Driven two-photon Jaynes–Cummings model: bounds on ⟨a†a⟩

A doublet (σz = ±1, σ₊ = σ₋† = |↑⟩⟨↓|) couples to an untruncated oscillator a. In units of a's quantum,
H = a†a + 0.1σz + 0.25(a²σ₊ + a†²σ₋) + 0.5(σ₊ + σ₋).
Enclose ⟨a†a⟩ in the lowest of the states that H connects to |0,↓⟩ (no quanta).

Bounds are rounded outwards (lower ones down, upper ones up), and pivots are rounded down. Widths come from the printed numbers.

a²σ₊ annihilates |0,↓⟩, and σ₊ and a†²σ₋ alternately generate |0,↓⟩, |0,↑⟩, |2,↓⟩, |2,↑⟩, |4,↓⟩, …. In this chain d(n) = ⟨n|H|n⟩ and β(n) = ⟨n−1|H|n⟩², counting sites from 0.
|2j,↓⟩: d(2j) = 2j − 0.1, β(2j) = 0.0625(2j)(2j−1).
|2j,↑⟩: d(2j+1) = 2j + 0.1, β(2j+1) = 0.25.
Thus d = −0.1, 0.1, 1.9, 2.1, 3.9, 4.1, 5.9, 6.1, … and β = 0, 0.25, 0.125, 0.25, 0.75, 0.25, 1.875, 0.25, ….

The lowest state is a trial state for H + εa†a, whose lowest level therefore obeys E(ε) ≤ E(0) + ε⟨a†a⟩. So E(0) is needed from above, and E(±ε) from below. The state ψ = (100, −86, 13, −2) has Σψ² = 17569 and Σdψ² = −1000 + 739.6 + 321.1 + 8.4 = 69.1, and the links subtract 2(8600√0.25 + 1118√0.125 + 26√0.25) ≥ 9416.5, so ⟨H⟩ ≤ (69.1 − 9416.5)/17569 ≤ −0.532. Its own value of a†a, (338 + 8)/17569 ≈ 0.0197, is no bound.

For ε = 0.05, d(2j) = 2.1j − 0.1 and d(2j+1) = 2.1j + 0.1. For any weight q > 0, a link can lower the energy by at most qψ(n)² + (β/q)ψ(n−1)², by a completed square. So H ≥ diag R, with R(n) = d(n) − q(n) − β(n+1)/q(n+1) and q(0) = 0. The weights q(2j) = 0.625(2j) and q(2j+1) = 2 give
R(2j) = 2.1j − 0.1 − 0.625(2j) − 0.125 = 0.85j − 0.225,
R(2j+1) = 2.1j + 0.1 − 2 − 0.1(2j+1) = 1.9j − 2.
Beyond site 3, R(n) ≥ R(4) = 1.475 ≥ x = −0.5313, so there the pivots of H − x, eliminated inwards by p(n) = d(n) − x − β(n+1)/p(n+1), are at least q(n). From q(4) = 2.5, rounding down:
p(3): 2.7313 − 0.75/2.5 → 2.4313
p(2): 2.5313 − 0.25/2.4313 → 2.4284
p(1): 0.6313 − 0.125/2.4284 → 0.5798
p(0): 0.4313 − 0.25/0.5798 → 0.0001
All are positive, so E(0.05) ≥ −0.5313.

For ε = −0.05, d(2j) = 1.9j − 0.1 and d(2j+1) = 1.9j + 0.1. The same q gives R(2j) = 0.65j − 0.225 and R(2j+1) = 1.7j − 2. Beyond site 3, R(n) ≥ R(4) = 1.075 ≥ x = −0.5334, and from q(4) = 2.5:
p(3): 2.5334 − 0.75/2.5 → 2.2334
p(2): 2.3334 − 0.25/2.2334 → 2.2214
p(1): 0.6334 − 0.125/2.2214 → 0.5771
p(0): 0.4334 − 0.25/0.5771 → 0.0001
So E(−0.05) ≥ −0.5334.

Hence ⟨a†a⟩ ≥ (−0.5313 + 0.532)/0.05 = 0.014 and ⟨a†a⟩ ≤ (−0.532 + 0.5334)/0.05 = 0.028. With more digits in the energies, and ⟨a†a⟩ ≈ 0.0203 as the scale:
last site kept | ε | lower | upper | width/⟨a†a⟩
1 | ±0.1 | −0.43 | 0.43 | 42
1 | ±0.01 | −4.26 | 4.26 | 420
1 | ±0.001 | −42.6 | 42.6 | 4197
3 | ±0.1 | 0.0175 | 0.0239 | 0.32
3 | ±0.01 | 0.008 | 0.033 | 1.2
3 | ±0.001 | −0.10 | 0.14 | 12
7 | ±0.1 | 0.0185 | 0.0225 | 0.20
7 | ±0.01 | 0.02015 | 0.02055 | 0.020
7 | ±0.001 | 0.020330 | 0.020369 | 0.0019

The curvature −E″(0) ≈ 0.038 adds about 0.038|ε| to the width at small ε, while errors in the energies are divided by |ε|. From the row with last site 7 and ε = ±0.001, 0.020330 ≤ ⟨a†a⟩ ≤ 0.020369.